Closing an energy window from both sides: 10 electrons in 8 orbitals of the cation O=C=C=[OH+] with its O1–C2 bond stretched to 2.30 Å

The cation C₂HO₂⁺ (SMILES O=C=C=[OH+], with its heavy atoms numbered from the left), with its O1–C2 bond stretched from 1.14 to 2.30 Å. It lies in the xy plane. Bond lengths in Å: C2–C3 1.34. We keep 10 electrons in 8 localized RHF/cc-pVDZ orbitals, and freeze the other 18. Filled in the mean field: 1 = sp(C2), 2 = s(O1), 3 = p(O1), 4 = pz(O1), 5 = π(C2–C3). Empty: 6 = pz(C2), 7 = π*(C2–C3), 8 = p′(O1).

H = Σ h_pq E_pq + ½ Σ (pq|rs)(E_pq E_rs − δ_qr E_ps), where E_pq = a_p†a_q + b_p†b_q, and a and b annihilate up and down electrons. Our bounds are for this finite model, defined by these rounded integrals, with h_pq = h_qp, (pq|rs) = (qp|rs) = (rs|pq) and all others zero. Repulsion integrals under 6 were replaced by their mean field. All energies are in millihartree.
h11 = −3875, h22 = −5838, h33 = −5149, h44 = −5139, h55 = −3026, h66 = −3390, h77 = −2947, h88 = −5190, h12 = −63, h13 = −1, h15 = −45, h17 = −65, h18 = −228, h25 = −12, h27 = 41, h28 = −136, h35 = −9, h37 = 104, h46 = 160, h57 = −385, h58 = −75, h78 = −19
(11|11) = 652, (11|22) = 278, (11|33) = 272, (11|44) = 273, (11|55) = 377, (11|66) = 568, (11|77) = 463, (11|88) = 302, (22|22) = 802, (22|33) = 770, (22|44) = 767, (22|55) = 173, (22|66) = 228, (22|77) = 197, (22|88) = 770, (33|33) = 796, (33|44) = 714, (33|55) = 172, (33|66) = 225, (33|77) = 195, (33|88) = 718, (44|44) = 790, (44|55) = 172, (44|66) = 228, (44|77) = 195, (44|88) = 715, (55|55) = 499, (55|66) = 413, (55|77) = 476, (55|88) = 183, (66|66) = 622, (66|77) = 469, (66|88) = 247, (77|77) = 504, (77|88) = 211, (88|88) = 798
(15|15) = 26, (16|16) = 94, (17|17) = 64, (18|18) = 25, (23|23) = 157, (24|24) = 156, (28|28) = 155, (34|34) = 39, (38|38) = 40, (46|46) = 7, (48|48) = 39, (56|56) = 14, (57|57) = 143, (67|67) = 20
(11|17) = 8, (11|18) = −66, (11|28) = 47, (11|37) = 9, (11|46) = 22, (11|57) = 130, (22|15) = 10, (22|17) = 10, (22|18) = 71, (22|27) = −8, (22|37) = −32, (22|46) = −50, (22|57) = 34, (22|58) = 15, (33|15) = 9, (33|17) = 10, (33|18) = 65, (33|27) = −8, (33|37) = −34, (33|46) = −45, (33|57) = 33, (33|58) = 14, (44|15) = 9, (44|17) = 9, (44|18) = 64, (44|27) = −8, (44|37) = −29, (44|46) = −52, (44|57) = 33, (44|58) = 14, (55|18) = −36, (55|28) = 21, (55|37) = 12, (55|46) = 16, (55|57) = −39, (55|58) = −10, (66|12) = −6, (66|18) = −62, (66|28) = 33, (66|37) = 10, (66|46) = 27, (66|57) = 112, (66|58) = −7, (77|18) = −48, (77|28) = 26, (77|37) = 12, (77|46) = 19, (77|57) = 19, (77|58) = −9, (88|12) = 6, (88|15) = 10, (88|17) = 11, (88|18) = 71, (88|27) = −8, (88|37) = −28, (88|46) = −44, (88|57) = 40, (88|58) = 15, (88|78) = −6
(12|28) = 21, (13|38) = 6, (14|16) = 9, (14|48) = 6, (15|17) = 39, (15|78) = −7, (16|24) = 8, (16|56) = −8, (16|68) = −16, (17|23) = 6, (17|57) = −9, (17|58) = −6, (17|78) = −11, (18|37) = −6, (18|46) = −10, (18|57) = −18, (23|27) = −9, (24|26) = −15, (28|57) = 8, (56|67) = 15

We want a narrow window on the energy E of the lowest singlet. Is the lower bound or the trial state more at fault? The variational 2-RDM (two-electron reduced density matrix) lower bound, or bootstrap, is a semidefinite program. Its unknowns are the one- and two-body moments (expectation values), and it minimizes ⟨H⟩ under conditions that the true state meets. The moments that it finds, the minimizer, need not be those of any state. They can be taken real, and averaged over spin rotations and the changes of orbitals' signs that leave H unchanged. We start with the sum rules ⟨N⟩ = 10, ⟨E_pq N⟩ = 10⟨E_pq⟩ and ⟨S²⟩ = 0, and with ⟨O†O⟩ ≥ 0 for every O that removes two electrons (the P condition), adds two (Q) or moves one (G). At each step we try further conditions, going on to larger ones, up to a limit, if none gains much. We shortlist them by their results, and from that list keep the cheapest that gains at least two thirds as much as the best. We then try some larger trial states, and take the smallest that would gain more than that condition did. As if full CI were out of reach, we allow at most 999 coefficients.

For orbital 1, say, α1 = a1†a1, β1 = b1†b1, α1′ = 1 − α1, n1 = E11, m1 = 2 − n1, S1 is its spin, and z1, s1 and d1 project on zero, single and double occupation. A configuration lists the number of electrons in each orbital. The upper bound comes from a cheap configuration-interaction (CI) trial state, here CI in the configurations 12212101, 22212100, 22222000, 12210121, 12211111, 12222001 and 21212101, at −27481.259. Its main configurations, with their weights rounded down, are 12212101 74.8%, 22212100 13.8%, 12211111 3.3%, 22222000 3.2%, 12210121 2.8%, 12222001 1.6%. We start from the minimizer's likeliest configuration, and add others, now and later, in order of their gains in perturbation theory. Numbers are computed in floating point unless they are called proved. Proved bounds are rounded outwards. Unproved energies and gains can be off by 1 in their last digit, as we round them so that they add up. Working uses the printed numbers, an expectation value given without working uses the unrounded moments, and a 0 may be a small number rounded.

Step 1. P, Q and G give −27541.829, which leaves a gap of 60.570. We show a few of the moments, rounded, in units of 10⁻⁴. We mostly pick ones that differ a lot from the trial state's, or that a test below depends on.
moment | meaning | trial state | minimizer
d7 | π*(C2–C3) doubly occupied | 284 | 814
m3 | holes in p(O1) | 0 | 2445
m4 | holes in pz(O1) | 9508 | 6272
S1·S7 | spin correlation of sp(C2) and π*(C2–C3) | −41 | 263
S3·S7 | spin correlation of p(O1) and π*(C2–C3) | 0 | −300
E61² | a pair from sp(C2) to pz(C2) | 0 | −1481
E75² | a pair from π(C2–C3) to π*(C2–C3) | −2915 | −4792
Against the trial state, the minimizer changes the terms of H that move no electrons by +5.17. Among the others, it saves most on moving a pair from π(C2–C3) to π*(C2–C3) (−26.84), then a pair from sp(C2) to pz(C2) (−13.92), then a pair from sp(C2) to π*(C2–C3) (−10.12).
With K = n6 + n7 + n8 electrons excited, ⟨K(K − 1)⟩/⟨K⟩ would be 1 for double excitations alone. It is 1.09 in the trial state and 1.51 in the minimizer, whose excitations come in larger bunches.

Erdahl's T1 condition is ⟨O†O + OO†⟩ ≥ 0 for any sum O of products of three annihilators. The three-body terms cancel. T2 is like T1, but for products of a creator followed by two annihilators. The negative eigenvalues of the whole T1 matrix, over spin orbitals, add up to −14890 in those units, with most weight on products of the orbitals 168 (10%), 357 (8%), 567 (7%) and 457 (6%). Those of T2 add up to −76443, led by 4†18 (2%), 1†18 (2%), 8†16 (2%) and 1†57 (2%).

To find the numbered tests, we scan thousands of simple inequalities at the minimizer, and pick a few that it breaks, favouring short ones with a large estimated gain.

(1) The spin of sp(C2) can couple to π*(C2–C3) only while that holds one electron, and S1·S7 is −¾ in a singlet and ¼ in a triplet. So S1·S7 ≤ ¼ s7.
⟨¼ s7 − S1·S7⟩ = ¼(222) − 263 = −207.5, which is impossible. The trial state gives 124. Mixing in 207.5/331.5 ≈ 63% of the trial state would repair it, so alone it can close at most that much of the gap.

(2) The spin of π*(C2–C3) can't pair fully with p(O1), pz(O1) and p′(O1) at once. They have spin j ≤ 3/2, and its product with a spin ½ is at least −(j + 1)/2. So S7·(S3 + S4 + S8) ≥ −(5/4) s7.
⟨(5/4) s7 + S3·S7 + S4·S7 + S7·S8⟩ = (5/4)(222) + (−300) + (−86) + (−378) = −486.5, which is impossible. The trial state gives 129. So alone it can close at most 486.5/615.5 ≈ 79% of the gap.

Braces limit O to some orbitals. Three sets in braces give the orbitals for each of O's three factors. Doublet or quartet limits O to that spin. We can ask that a few orbitals have a positive reduced density matrix, with only the electron numbers and spins that the other orbitals can complete. Its higher moments are new unknowns, shared with any other condition on those orbitals.
A condition's cost is its number of Lagrange multipliers: one for an equation or inequality, and r(r + 1)/2 for each spin block with r rows, which makes 6304 for P, Q and G. Its least eigenvalue is that of its matrix at the current minimizer, in the moments' units, with a row for each distinct product of operators. Its gain is the rise in the bound when we add it and solve again. A density matrix has a row for each allowed state. Higher moments are chosen to make the least eigenvalue as large as possible, even where kept conditions share them.
To search for good orbitals for a type of condition, we estimate the gains of many choices, solve with up to three of the most promising, and list the best. Other candidates may just take the orbitals of a numbered test. In all we solve with 8 conditions, and list 7.
condition | cost | least eigenvalue | gain
(1) alone | 1 | – | 1.070
(2) alone | 1 | – | 2.352
density matrix of {1,7} | 15 | −113 | 1.278
quartet T2 on {1,4,6}†{1,6,8}{4,6,8} | 171 | −335 | 1.137
T1 on {1,5,6,7} | 220 | −417 | 7.354
density matrices of {1,5,7}, {1,5,8} and {5,6,7} | 315 | −38 | 10.335
T2 on {1,5,7} | 423 | −420 | 4.288
We keep T1 on {1,5,6,7}, and the gap falls to 53.216.

We can also lower the upper bound. The trial state has 14 coefficients, one for each spin-adapted configuration, and we try some with more.
trial state | coefficients | fall in energy
the same CI with 22210120, 22211101, 02212102 and 22211110 added | 20 | 12.631
CI with a fixed number of electrons in each group of orbitals (2 in {1,8}, 2 in {2}, 2 in {3}, 2 in {4,6}, 2 in {5,7}) | 37 | 12.092
CI with no singly occupied orbital (DOCI) | 56 | −5.111
CISDT (up to three electrons moved from 12212101) | 876 | 23.157
We move to the same CI with 22210120, 22211101, 02212102 and 22211110 added, at −27493.890, and the gap falls to 40.585.

Step 2. The unit is now 10⁻³.
moment | meaning | trial state | minimizer
m1 | holes in sp(C2) | 801 | 521
m4 | holes in pz(O1) | 962 | 656
n6 | electrons in pz(C2) | 962 | 681
S3·S7 | spin correlation of p(O1) and π*(C2–C3) | 0 | −59
E61² | a pair from sp(C2) to pz(C2) | 0 | −124
⟨K(K − 1)⟩/⟨K⟩ is 1.42, against 1.12 in the trial state.

The negative eigenvalues of T1 add up to −1244, led by 168 (10%), 357 (9%), 188 (6%) and 457 (6%). Those of T2 add up to −6554, led by 4†18 (3%), 4†16 (3%), 8†16 (3%) and 1†18 (3%).

(3) W = 2 S3·S7 + S7·S8 vanishes unless π*(C2–C3) has an unpaired electron. If only orbital 3 has one too, W ≥ −3/2, and if only 8 has, W ≥ −¾. If both have, W is ¾ in the quartet and −¾ ± ½√3 in the doublets. So, rounding down, W ≥ −(13/8) s7.
⟨(13/8) s7 + 2 S3·S7 + S7·S8⟩ = (13/8)(65) + 2(−59) + (−25) ≈ −37, which is impossible. The trial state gives 50. So alone it can close at most 37/87 ≈ 43% of the gap.

(4) X = n8 − m1, the electrons in sp(C2) and p′(O1) less 2, takes integer values, so X² ≥ X.
⟨X⟩ = ⟨n8 − m1⟩ = 715 − 521 = 194
⟨X²⟩ = ⟨m1 + n8 + 2 z1 + 2 d8 − 2 m1n8⟩ = 521 + 715 + 2(29) + 2(55) − 2(640) = 124
⟨½X(X − 1)⟩ = ½(124) − ½(194) = −35, which is impossible. The trial state gives 0.

We solve with 17 conditions, and list 9. From a long list like this one we also drop some at random, but never the best of all.
condition | cost | least eigenvalue | gain
(3) alone | 1 | – | 0.224
(4) for every choice of orbitals | 28 | – | 0.312
density matrices of {1,4,8}, {1,6,8} and {4,6,8} | 315 | −3.8 | 4.166
density matrices of {1,5,7}, {1,5,8} and {5,6,7} | 315 | −2.7 | 3.187
(3) for every choice of orbitals | 336 | – | 0.224
quartet T1 on {1,3,4,5,6,7,8} | 630 | −21 | 1.049
T1 on {1,4,5,6,8} | 875 | −57 | 4.197
density matrices of {1,4,6,8} and {1,6,7,8} | 1804 | −2.0 | 8.885
quartet T2 on {1,4,5,6,7,8}†{1,5,6,8}{4,5,6,8} | 1830 | −59 | 3.901
We keep the density matrices of {1,4,6,8} and {1,6,7,8}, and the gap falls to 31.700.

trial state | coefficients | fall in energy
the same CI with 12221011, 12220021, 12212110 and 22220020 added | 26 | 3.816
the same CI with 12221011, 12220021, 12212110, 22220020, 20212102, 22202200, 12202201 and 22210111 added | 31 | 6.111
CISD (up to two electrons moved from 12212101) | 376 | 1.824
CISDT (up to three electrons moved from 12212101) | 876 | 10.526
We move to CISDT (up to three electrons moved from 12212101), at −27504.416, and the gap falls to 21.174.

Step 3.
moment | meaning | trial state | minimizer
m3 | holes in p(O1) | 7 | 180
m4 | holes in pz(O1) | 925 | 668
m3n7 | holes in p(O1) times electrons in π*(C2–C3) | 3 | 134
S5·S8 | spin correlation of π(C2–C3) and p′(O1) | −20 | −63
E75² | a pair from π(C2–C3) to π*(C2–C3) | −354 | −413
Against the trial state, the minimizer changes the terms of H that move no electrons by −10.14. Among the others, it saves most on moving a pair from π(C2–C3) to π*(C2–C3) (−8.43), then a pair from sp(C2) to pz(C2) (−6.83), then an electron from p(O1) to π*(C2–C3) (−6.06).

The negative eigenvalues of T1 add up to −777, led by 578 (11%), 457 (11%), 357 (8%) and 168 (7%). Those of T2 add up to −3903, led by 8†57 (4%), 6†57 (3%), 5†58 (3%) and 1†57 (3%).

(5) This tests the amplitude for moving an electron from π(C2–C3) to π*(C2–C3) with the T2 operators u = b5†a5a8 and v = b7†a5a8, writing (u,v) for ⟨u†v + vu†⟩.
(u,u) = ⟨α5β5′α8 + α5′β5α8′⟩ = ⟨α5′ − α5′β5′ − α5′α8 + β5′α8⟩ = 90 − 51 − 67 + 25 = −3, which is already impossible
(v,v) = ⟨α5β7′α8 + α5′β7α8′⟩ = ⟨α8 + α5′β7 − α5′α8 − β7α8⟩ = 357 + 68 − 67 − 52 = 306
(u,v) = ⟨b7†b5α5′ − b7†b5α8⟩ = −12 − 43 = −55
For O = 5u + v, (O,O) = 25(−3) + 306 + 10(−55) = −319, which is impossible. The trial state gives 390. So alone it can close at most 319/709 ≈ 45% of the gap.

(6) This tests the amplitude for moving an electron from p(O1) to π(C2–C3) with the T1 operators u = a3b5a7, v = a5b5a7 and w = a3a5b7.
(u,u) = ⟨α3β5α7 + α3′β5′α7′⟩ = ⟨α7 + α3′β5′ − α3′α7 − β5′α7⟩ = 83 + 26 − 48 − 68 = −7, which is already impossible
(v,v) = ⟨α5β5α7 + α5′β5′α7′⟩ = ⟨α7 + α5′β5′ − α5′α7 − β5′α7⟩ = 83 + 51 − 62 − 68 = 4
(w,w) = ⟨α3α5β7 + α3′α5′β7′⟩ = ⟨β7 + α3′α5′ − α3′β7 − α5′β7⟩ = 83 + 30 − 19 − 68 = 26
(u,v) = ⟨−a5†a3β5′ + a5†a3α7⟩ = −6 + (−3) = −9
(u,w) = ⟨−a5†b7†b5a7⟩ = 5
(v,w) = ⟨a7†b5†b7a3⟩ = 8
For O = 3u + 2v − w, (O,O) = 9(−7) + 4(4) + 26 + 12(−9) − 6(5) − 4(8) = −191, which is impossible. The trial state gives 85. So alone it can close at most 191/276 ≈ 69% of the gap.

We solve with 15 conditions, and list 9.
condition | cost | least eigenvalue | gain
(6) alone | 1 | – | 0.410
(5) alone | 1 | – | 0.218
density matrices of {1,5,8}, {3,5,7} and {5,7,8} | 315 | −1.6 | 1.995
T2 on {5,7,8} | 423 | −14 | 0.362
T1 on {1,4,5,6,8} | 875 | −16 | 0.552
quartet T2 on {1,3,5,7,8} | 1275 | −26 | 2.015
T2 on {1,5,7,8}†{5,7}{1,3,5,7,8} | 2486 | −33 | 3.024
T1 on {1,3,5,6,7,8} | 2695 | −33 | 4.810
quartet T2 on {1,3,4,5,6,7,8}†{1,5,6,7,8}{3,5,6,7,8} | 5565 | −29 | 2.883
We keep T1 on {1,3,5,6,7,8}, and the gap falls to 16.364.

trial state | coefficients | fall in energy
the same CI with 22220020, 22200220 and 20210122 added | 879 | 2.469
the same CI with 22220020, 22200220, 20210122, 22020022, 22200022, 02220022, 02200222 and 22010122 added | 884 | 2.836
The condition gained more, so the trial state stays.

Step 4.
moment | meaning | trial state | minimizer
m3 | holes in p(O1) | 7 | 143
m4 | holes in pz(O1) | 925 | 696
n6 | electrons in pz(C2) | 924 | 737
E61² | a pair from sp(C2) to pz(C2) | −12 | −81
E75² | a pair from π(C2–C3) to π*(C2–C3) | −354 | −393

The negative eigenvalues of T1 add up to −311, led by 457 (13%), 567 (10%), 168 (9%) and 357 (9%). Those of T2 add up to −1801, led by 8†57 (3%), 6†57 (3%), 4†57 (2%) and 4†16 (2%).

We solve with 12 conditions, and list 9.
condition | cost | least eigenvalue | gain
density matrices of {1,2,4}, {1,2,5}, {1,2,6} and {1,2,8} | 420 | −0.07 | 0.310
density matrix of {1,5,7,8} | 902 | −0.29 | 3.132
quartet T1 | 1596 | −7.1 | 0.082
T2 on {1,5,7,8}†{5,7}{1,3,5,7,8} | 2486 | −10 | 0.546
quartet T2 on {1,2,4,5,6,8} | 4095 | −7.5 | 0.376
T1 on {1,3,4,5,6,7,8} | 6958 | −19 | 1.740
all of T1 | 15792 | −19 | 2.064
quartet T2 | 25200 | −16 | 1.353
T2 on {1,3,4,5,6,7,8}†{1,5,7,8}{1,3,4,5,6,7,8} | 47341 | −28 | 5.716
We keep T2 on {1,3,4,5,6,7,8}†{1,5,7,8}{1,3,4,5,6,7,8}, and the gap falls to 10.648.

trial state | coefficients | fall in energy
the same CI with 22220020, 22200220 and 20210122 added | 879 | 2.469
the same CI with 22220020, 22200220, 20210122, 22020022, 22200022, 02220022, 02200222 and 22010122 added | 884 | 2.836
The condition gained more, so the trial state stays.

Step 5. The unit is now 10⁻⁴.
moment | meaning | trial state | minimizer
m4 | holes in pz(O1) | 9249 | 7206
n6 | electrons in pz(C2) | 9236 | 7552
z2 | s(O1) empty | 6 | 23
S2·S6 | spin correlation of s(O1) and pz(C2) | 5 | −8
E61² | a pair from sp(C2) to pz(C2) | −122 | −738
Against the trial state, the minimizer changes the terms of H that move no electrons by −11.99. Among the others, it saves most on moving a pair from sp(C2) to pz(C2) (−5.80), then two electrons from sp(C2) and pz(O1) to pz(C2) and p′(O1) (−5.25), then a pair from p(O1) to p′(O1) (−4.39).

The negative eigenvalues of T1 add up to −244, led by 567 (24%), 466 (16%), 266 (13%) and 167 (8%). Those of T2 add up to −1657, led by 2†26 (5%), 2†12 (5%), 3†16 (4%) and 2†27 (4%).

(7) This tests the amplitude for moving an electron from sp(C2) to s(O1) with the T2 operators u = b2†a2a6, v = b1†a2a6 and w = b2†a1a6.
(u,u) = ⟨α2β2′α6 + α2′β2α6′⟩ = ⟨α2′ − α2′β2′ − α2′α6 + β2′α6⟩ = 41 − 23 − 29 + 24 = 13
(v,v) = ⟨β1′α2α6 + β1α2′α6′⟩ = ⟨α2′ − β1′α2′ + β1′α6 − α2′α6⟩ = 41 − 13 + 1958 − 29 = 1957
(w,w) = ⟨α1β2′α6 + α1′β2α6′⟩ = ⟨α1′ − α1′β2′ − α1′α6 + β2′α6⟩ = 3036 − 13 − 1027 + 24 = 2020
(u,v) = ⟨b2†b1α2′ − b2†b1α6⟩ = 4 − 153 = −149
(u,w) = ⟨−a2†a1 + a2†a1β2′ + a2†a1α6⟩ = −231 + 4 + 94 = −133
(v,w) = ⟨−a2†b2†b1a1⟩ = −22
For O = 14u + v + w, (O,O) = 196(13) + 1957 + 2020 + 28(−149) + 28(−133) + 2(−22) = −1415, which is impossible. The trial state gives 213.

condition | cost | least eigenvalue | gain
(7) with any coefficients | 6 | −7.5 | 0.032
T2 on {1,2}†{6}{1,2} | 46 | −7.6 | 0.033
density matrix of {1,5,7,8} | 902 | −1.1 | 1.171
quartet T1 | 1596 | 39 | 0.000
quartet T2 on {1,2,3,4,5,8}†{1,3,4,5,6,7,8}{2,3,4,5,6,7,8} | 14196 | −20 | 0.489
all of T1 | 15792 | −41 | 0.393
T2 on {1,2,4,5,6,7,8}†{1,2,3,6,7}{1,2,5,6,7,8} | 57456 | −19 | 0.528
We keep the density matrix of {1,5,7,8}, and the gap falls to 9.477.

trial state | coefficients | fall in energy
the same CI with 22220020, 22200220 and 20210122 added | 879 | 2.469
the same CI with 22220020, 22200220, 20210122, 22020022, 22200022, 02220022, 02200222 and 22010122 added | 884 | 2.836
We move to the same CI with 22220020, 22200220 and 20210122 added, at −27506.885, and the gap falls to 7.008.

We stop here, as the conditions' gains have become small next to their total so far.

T2′ extends T2 by letting each of its two squares add its own single annihilators, on any of the same orbitals, to O.
These five additions cost 52962. Leaving out each addition in turn would lose 0.000, 1.334, 0.041, 3.755 and 1.171. So T1 on {1,5,6,7} could now be dropped. For comparison, with the last trial state, P, Q and G would leave 14.441 with all of T1 at a cost of 15792, or 5.275 with all of T2′ at a cost of 164856.

For the conditions that we kept, the Lagrange multipliers write H as a constant plus terms with nonnegative expectation values (a sum-of-squares certificate, too long to print). Rounding them and the trial state, checking in exact arithmetic and rounding the result outwards proves −27513.894 ≤ E ≤ −27506.885.
Evaluating the certificate in the trial state shows where the remaining gap is, rounded so as to add up: 0.060 in P, 1.506 in Q, 1.814 in G, 0.568 in the density matrices of {1,4,6,8} and {1,6,7,8}, 0.081 in T1 on {1,3,5,6,7,8}, 2.673 in T2 on {1,3,4,5,6,7,8}†{1,5,7,8}{1,3,4,5,6,7,8} and 0.306 in the density matrix of {1,5,7,8}. The other condition has under 0.001. Full CI, which is affordable here, gives −27507.518, so 0.633 of the gap is the trial state's own error.